Ground state of a quantum tree with seven Dirichlet ends

The wires are AB, AC, BD, DE, EF, FG, FH, HI, AO, BO, CO, CO, DO, EO, HO of length 1. On each, the Hamiltonian is −d²/dx². At an end marked O, ψ = 0. At the vertices A to I, ψ is continuous and its outgoing slopes add up to zero. Bound the lowest level λ₁.

Bounds are rounded outwards (lower ones down, upper ones up), and the tabulated energies are rounded up. Gaps come from the printed bounds.

The total length is 15, and cutting FG or HI would isolate a part from O, so rearrangement onto an interval with one free end gives λ₁ ≥ π²/900 ≥ 0.0109.

The torsion function w solves −w″ = 1. Its vertex values, named after the vertices, obey Σ(own − neighbour's)/ℓ = Σℓ/2, summed over a vertex's wires, of lengths ℓ:

6A − 2B − 2C = 3
−2A + 6B − 2D = 3
−2A + 6C = 3
−2B + 6D − 2E = 3
−2D + 6E − 2F = 3
−2E + 6F − 2G − 2H = 3
−2F + 2G = 1
−2F + 6H − 2I = 3
−2H + 2I = 1

So (A, B, C, D, E, F, G, H, I) = (426, 492, 303, 567, 726, 1128, 1289, 886, 1047)/322.

wire | ℓ | w, with x from the first end | maximum | ∫w | ∫w²
AB | 1 | 213/161 + 227x/322 − x²/2 | 1.571 at x = 227/322 | 1.509 | 2.281
AC | 1 | 213/161 + 19x/161 − x²/2 | 1.330 at x = 19/161 | 1.215 | 1.491
BD | 1 | 246/161 + 118x/161 − x²/2 | 1.797 at x = 118/161 | 1.728 | 2.991
DE | 1 | 81/46 + 160x/161 − x²/2 | 2.255 at x = 160/161 | 2.091 | 4.394
EF | 1 | 363/161 + 563x/322 − x²/2 | 3.503 at F | 2.962 | 8.906
FG | 1 | 564/161 + x − x²/2 | 4.003 at G | 3.836 | 14.740
FH | 1 | 564/161 − 81x/322 − x²/2 | 3.503 at F | 3.211 | 10.357
HI | 1 | 443/161 + x − x²/2 | 3.252 at I | 3.085 | 9.539
AO | 1 | 213/161 − 265x/322 − x²/2 | 1.323 at A | 0.745 | 0.702
BO | 1 | 246/161 − 331x/322 − x²/2 | 1.528 at B | 0.847 | 0.914
CO | 1 | 303/322 − 71x/161 − x²/2 | 0.9410 at C | 0.554 | 0.382
CO | 1 | 303/322 − 71x/161 − x²/2 | 0.9410 at C | 0.554 | 0.382
DO | 1 | 81/46 − 29x/23 − x²/2 | 81/46 at D | 0.964 | 1.189
EO | 1 | 363/161 − 565x/322 − x²/2 | 2.255 at E | 1.211 | 1.891
HO | 1 | 443/161 − 725x/322 − x²/2 | 2.752 at H | 1.459 | 2.761

For a positive function, the least value of −w″/w is a lower bound (Barta), so λ₁ ≥ 1/max w ≥ 0.2498. As a trial state, w gives λ₁ ≤ ∫w/∫w² ≈ 25.97/62.92, at most 0.4128.

Grounding one more vertex (ψ = 0 there) gives a lowest level of at most λ₂. The new torsion function peaks at 3.947 for A, 23/6 for B, 3.988 for C, 7/2 for D, 5/2 for E, 3/2 for F, 2.307 for G, 2.303 for H and 3.159 for I. With F grounded it has A = 5/4, B = 4/3, C = 11/12, D = 5/4, E = 11/12, G = 1/2, H = 1, I = 3/2 and peaks at I, so Barta gives λ₂ ≥ 0.666.

With more digits, the energy of w is 25.9705/62.9197 ≈ 0.41276, and its variance is 15/62.9197 − 0.41276² ≈ 0.06803. Temple's bound is 0.41276 − 0.06803/(0.666 − 0.41276), so λ₁ ≥ 0.1441, no better than Barta's 0.2498. Each further step solves −v″ = w and replaces w by v. The table gives its energy and variance, and Temple's bound both with λ₂ ≥ 0.666 and with λ₂ ≥ 0.912, which an exact count of levels proves.

step | upper | variance | lower, with 0.666 | with 0.912 | smaller gap/upper | time so far
1 | 0.41276 | 0.06803 | 0.1441 | 0.2764 | 33% | <1 ms
2 | 0.3598 | 0.00514 | 0.3430 | 0.3504 | 2.6% | 3 ms
3 | 0.3524 | 0.00071 | 0.3501 | 0.3511 | 0.37% | 5 ms
4 | 0.35134 | 0.000101 | 0.35101 | 0.35115 | 0.054% | 7 ms